The lowest [3,1]D° level of four electrons on a many-valley donor of charge 4, by projecting the repulsion

In an isotropic effective-mass model, four electrons with spin and valley labels are bound to a fixed charge Z = 4. In the continuum and in effective hartree, H = Σᵢ(pᵢ²/2 − 4/rᵢ) + Σᵢ<ⱼ 1/rᵢⱼ. The sector [3,1]D° has an orbital function of Young symmetry [3,1] (three electrons can share an orbital, but not four), L = 2 and odd parity, with multiplets at E₁ ≤ E₂ ≤ …. Enclose E₁.

Bounds and ranges are rounded outwards (lower ends down, upper ends up), with the blocks' levels rounded down. The shares kept and each step's gap come from the printed numbers.

Without repulsion the orbitals lie at −8/n², and [3,1]D° begins with 1s²2p3d (two levels) at −18.889. So E₁ ≥ −18.889. As Z → ∞ the lowest level becomes 1s²2p3d. The hydrogenic Slater integrals of 1s²2p3d, in units of Z, are F⁰ = 5/8 for 1s²; F⁰ = 59/243, G¹ = 112/2187 for 1s2p; F⁰ = 1819/16384, G² = 81/65536 for 1s3d; F⁰ = 207677/1953125, F² = 14502/390625, G¹ = 0.03737, G³ = 0.02180 for 2p3d.

For a projector P on pair functions, Cauchy–Schwarz gives 1/r₁₂ ≥ P(P r₁₂ P)⁻¹P (Bazley). With a single function this replaces ⟨1/r₁₂⟩ by 1/⟨r₁₂⟩. At Z = 4 the six pairs of 1s²2p3d [3,1]D° are:
pair | number | ⟨1/r₁₂⟩ | ⟨r₁₂⟩ | share kept
1s² [2]S | 1 | F⁰ = 2.500 | 0.5469 | 73%
1s2p [1,1]P° | 1.4850 | F⁰ − G¹/3 = 0.9029 | 1.345 | 82%
1s2p [2]P° | 0.5150 | F⁰ + G¹/3 = 1.039 | 1.277 | 75%
1s3d [1,1]D | 0.2721 | F⁰ − G²/5 = 0.4431 | 2.653 | 85%
1s3d [2]D | 1.7279 | F⁰ + G²/5 = 0.4451 | 2.653 | 85%
2p3d [1,1]D° | 0.2429 | F⁰ − F²/5 + G¹/5 − 3G³/35 = 0.4180 | 2.828 | 85%
2p3d [2]D° | 0.7571 | F⁰ − F²/5 − G¹/5 + 3G³/35 = 0.3732 | 3.038 | 88%
Summed over pairs, that keeps 4.42 of a repulsion of 5.65.

Let P cover all pairs from 1s, 2p, 3d, so that an electron outside this set feels no repulsion. Lower all omitted orbitals of each l to the first of them, written for instance ≥3p (Fox). This comparison Hamiltonian splits into blocks. The inner block, with all four in the set, has 17 states, starting at −14.454. The others have infinitely degenerate levels. Here are the lowest few, one for each symmetry of the core, which is named by its largest component:
1s² [2]S + ≥3p, ≥4d: −14.165 − 8/9 − 8/16 ≥ −15.554
1s²3d [2,1]D + ≥3p: −14.300 − 8/9 ≥ −15.189
1s²3d [3]D + ≥3p: −14.299 − 8/9 ≥ −15.188
1s²2p [2,1]P° + ≥4d: −14.656 − 8/16 ≥ −15.156
The first undercuts −14.454, so E₁ ≥ −15.554.

Next we add hydrogenic shells or compact orbitals r^(l+j) exp(−8r), j = 0, 1, …, whose one-electron levels are also replaced by lower bounds. Compact (1,1) means one s and one p in all. At each step E₁ lies above the lesser of the two block columns, and below full CI in the same orbitals, all verified in interval arithmetic. Gaps are relative to 4.652, the best CI energy's rise above −18.889, and times leave out the integrals and the other moves.
step | added | states | inner block's lowest level | lowest other block | CI | gap | seconds | other moves tried, and their gaps
1 | 1s, 2p, 3d | 17 | −14.454 | [2]S + ≥3p, ≥4d at −15.554 | −13.241 | 50% | 0.2 | –
2 | 3p–4p, 4d–5d, 4f | 1817 | −14.773 | [2,1]P° + ≥6d at −14.939 | −14.068 | 19% | 1.3 | compact (1,1): 41%
3 | compact (1,1) | 3212 | −14.466 | [2,1]P° + ≥6d at −14.631 | −14.132 | 11% | 1.9 | 6d–7d: 17%
4 | compact (2,2,1) | 8280 | −14.341 | [2,1]P° + ≥6d at −14.506 | −14.198 | 6.6% | 2.5 | 6d–7d: 8.5%
5 | 6d–7d | 17739 | −14.344 | [2,1]P° + ≥8d at −14.408 | −14.203 | 4.4% | 9.0 | –
6 | compact (3,3,2,1) | 44852 | −14.300 | [2,1]P° + ≥8d at −14.364 | −14.227 | 2.9% | 20 | 8d–9d, 5f: 3.4%
7 | compact (5,4,3,2) | 100976 | −14.281 | [2,1]P° + ≥8d at −14.345 | −14.237 | 2.3% | 48 | –
Step 2 moves the limiting block's ≥3p to ≥5p and ≥4d to ≥6d, worth 8(1/9 − 1/25 + 1/16 − 1/36) = 0.847, and the bound, now set by [2,1]P° + ≥6d, gains 0.615. Step 5 moves the limiting block's ≥6d to ≥8d, worth 8(1/36 − 1/64) = 0.0972, and the bound, now set by [2,1]P° + ≥8d, gains 0.098. The block [2,1]P° + ≥8d still limits the last step. Further shells weren't added, within the limits set on the ladder. Thus −14.345 ≤ E₁ ≤ −14.237, from step 7.

These diagnostics are uncertified, and use unrounded values. The last CI state's repulsion of 3.59 comes mainly from the pair symmetries below. The fourth column is the share that the projection misses in each step's own CI state. The last is how far the lowest inner level, whichever state that then is, falls if this symmetry's repulsion is dropped.
symmetry | pairs | repulsion | missed at steps 1–7 | fall
[2]S | 1.00 | 2.19 | 27%, 26%, 6.3%, 2.8%, 2.8%, 1.9%, 1.5% | 2.30
[1,1]P° | 1.49 | 0.754 | 18%, 2.9%, 2.0%, 1.2%, 1.2%, 0.71%, 0.36% | 0.991
[2]P° | 0.51 | 0.270 | 24%, 4.1%, 2.8%, 1.7%, 1.7%, 0.96%, 0.66% | 1.47
[2]D | 1.77 | 0.228 | 15%, 0.35%, 0.30%, 0.27%, 0.047%, 0.036%, 0.030% | 0.524
[2]D° | 0.72 | 0.0884 | 12%, 0.64%, 0.63%, 0.61%, 0.52%, 0.50%, 0.49% | 0.152
[1,1]D | 0.23 | 0.0339 | 15%, 0.45%, 0.39%, 0.35%, 0.17%, 0.13%, 0.091% | 0.338
In all 0.038 is missed, 86% of it in [2]S pairs, against a last gap of 0.108 that includes a drop of 0.064 to the block [2,1]P° + ≥8d. Traces aside, the CI state (in brackets, the inner block's) has 1.998 (1.998) s, 1.001 (1.001) p and 1.000 (1.000) d electrons, and in unscreened orbitals it includes 26% (26%) 1s²2p4d, 23% (24%) 1s²2p5d, 17% (16%) 1s²3p4d and 14% (13%) 1s²3p5d.

A core with L = 0 and even parity can't couple with a free electron to D°. Separate bounds on the levels of three electrons put the start of the [3,1]D° continuum in [−14.19, −14.17]. So E₁ is bound by 0.04 to 0.18. With the inner block's next level in place of its lowest, the best step gives only E₂ ≥ −14.345, which proves no gap above E₁.

Beyond first order, Δ = E₁ + (85/72)Z² − 1.41247Z lies in [−1.106, −0.997]. Projection and CI at other charges give:
Z = 6 (1s, 2p–3p, 3d–5d + 14 compact): E₁ in [−35.108, −34.994], Δ in [−1.083, −0.968]
Z = 10 (1s, 2p–3p, 3d–5d + 14 compact): E₁ in [−105.124, −104.858], Δ in [−1.194, −0.927]